Flux 0 or π in the attractive Hubbard model on the plaquette ladder

Spin-½ electrons move on an infinite one-dimensional lattice with sites A, B, C and D in each cell. Each cell's bonds, with the far end's cell offset in brackets, are of three types:
  α (in plaquettes): A–B, C–D, with t = 1
  β (in plaquettes): A–C, B–D, with t = 1
  γ (between plaquettes): B–A(1), D–C(1), with t = 0.3
Each site has three bonds.

  H = −Σ_bonds t T_ij + Σ_sites U d_i,

with T_ij = Σ_σ (c†_iσ c_jσ + h.c.), n_i = n_i↑ + n_i↓ and d_i = n_i↑ n_i↓. Here U = −3. In a second model t has the opposite sign on A–C and D–C(1), in every cell. Which has the lower ground-state energy per site e, at n = 1/4, 1/2, 3/4, 1 and 5/4 electrons per site?

Bounds are rounded outwards (lower ones down, upper ones up), and a tiny safety margin can shift even round values. Gaps come from the printed numbers.

Only the product of signs around a ring matters. The mean diagonal element of the k-th power of the matrix −t_ij sums closed walks of k steps. For k = 2 to 6 it is 2.09, 0, 8.9081, 0 and 39.755129 in the first model, and 2.09, 0, 4.9081, 0 and 12.515129 in the second, so rings of four sites tell them apart.

Lower bounds come from Anderson's argument. In a symmetry-averaged state equivalent terms have equal means, so one cell of H − μ Σ n_i has the same mean as any cluster operator h with the same total coefficient for each type of term. That mean is at least the lowest level of h over all particle numbers. All sites are equivalent. In the second model the symmetries may change signs of c, so within a type a hopping on a reversed bond counts with a minus sign. The coefficients are optimized on the sites A0 B0 D0 A1, and then on A0 B0 C0 D0 A1 B1 C1, there with T_ij and S_i·S_j allowed on further pairs (S_i the spin at i), in 4 s a point. Sites are named by position, so B1 is site B of cell 1. Upper bounds are from matrix-product states of bond dimension up to 56. The gap between the two is given relative to the energy that the upper bound gains over uncorrelated sites, filled at random so as to minimize just the on-site terms.

For the first model at n = 3/4, with sites numbered from 1 as listed, the coefficients on four sites, at μ = −1.76, round to
  h = −2 T_12 − 2 T_23 − 0.6 T_24 − 1.17 d_1 − 9.68 d_2 − 1.17 d_3 + 0.02 d_4 + 0.65 n_1 + 5.75 n_2 + 0.65 n_3 − 0.01 n_4.
With 0, 1, 2, … electrons the lowest levels are about 0.00, −0.70, −2.605, −2.606, −2.608, −2.607, −2.609, 0.92, 2.08. The proved minimum gives e ≥ [−2.6091 − 1.76 × 3]/4 ≥ −1.9723. A separate certificate, not shown, has less rounded coefficients, and its own minimum over all particle numbers gives −1.9717.

The table's other lower bounds, including all those on 7 sites, come from separate certificates that are not shown. Unless stated otherwise, what follows uses the better lower bound in each row.
n | model | lower bound, 4 sites | lower bound, 7 sites | upper bound | uncorrelated sites | gap
1/4 | first | −0.7131 | −0.6793 | −0.6648 | −0.3750 | 5.0%
1/4 | second | −0.7131 | −0.6091 | −0.6029 | −0.3750 | 2.7%
1/2 | first | −1.4259 | −1.3149 | −1.3068 | −0.7500 | 1.5%
1/2 | second | −1.4259 | −1.2077 | −1.1933 | −0.7500 | 3.2%
3/4 | first | −1.9717 | −1.7378 | −1.7195 | −1.1250 | 3.1%
3/4 | second | −1.9717 | −1.7800 | −1.7651 | −1.1250 | 2.3%
1 | first | −2.3758 | −2.1356 | −2.1199 | −1.5000 | 2.5%
1 | second | −2.3758 | −2.3284 | −2.3218 | −1.5000 | 0.80%
5/4 | first | −2.7217 | −2.4878 | −2.4695 | −1.8750 | 3.1%
5/4 | second | −2.7217 | −2.5300 | −2.5151 | −1.8750 | 2.3%

The second energy minus the first lies, at
  n = 1/4: between −0.6091 + 0.6648 = 0.0557 and −0.6029 + 0.6793 = 0.0764, so the first model is lower.
  n = 1/2: between −1.2077 + 1.3068 = 0.0991 and −1.1933 + 1.3149 = 0.1216, so the first model is lower.
  n = 3/4: between −1.7800 + 1.7195 = −0.0605 and −1.7651 + 1.7378 = −0.0273, so the second model is lower.
  n = 1: between −2.3284 + 2.1199 = −0.2085 and −2.3218 + 2.1356 = −0.1862, so the second model is lower.
  n = 5/4: between −2.5300 + 2.4695 = −0.0605 and −2.5151 + 2.4878 = −0.0273, so the second model is lower.
The 4-site bound has no ring in it, so it cannot tell the models apart. By continuity the two energies cross between n = 1/2 and 3/4.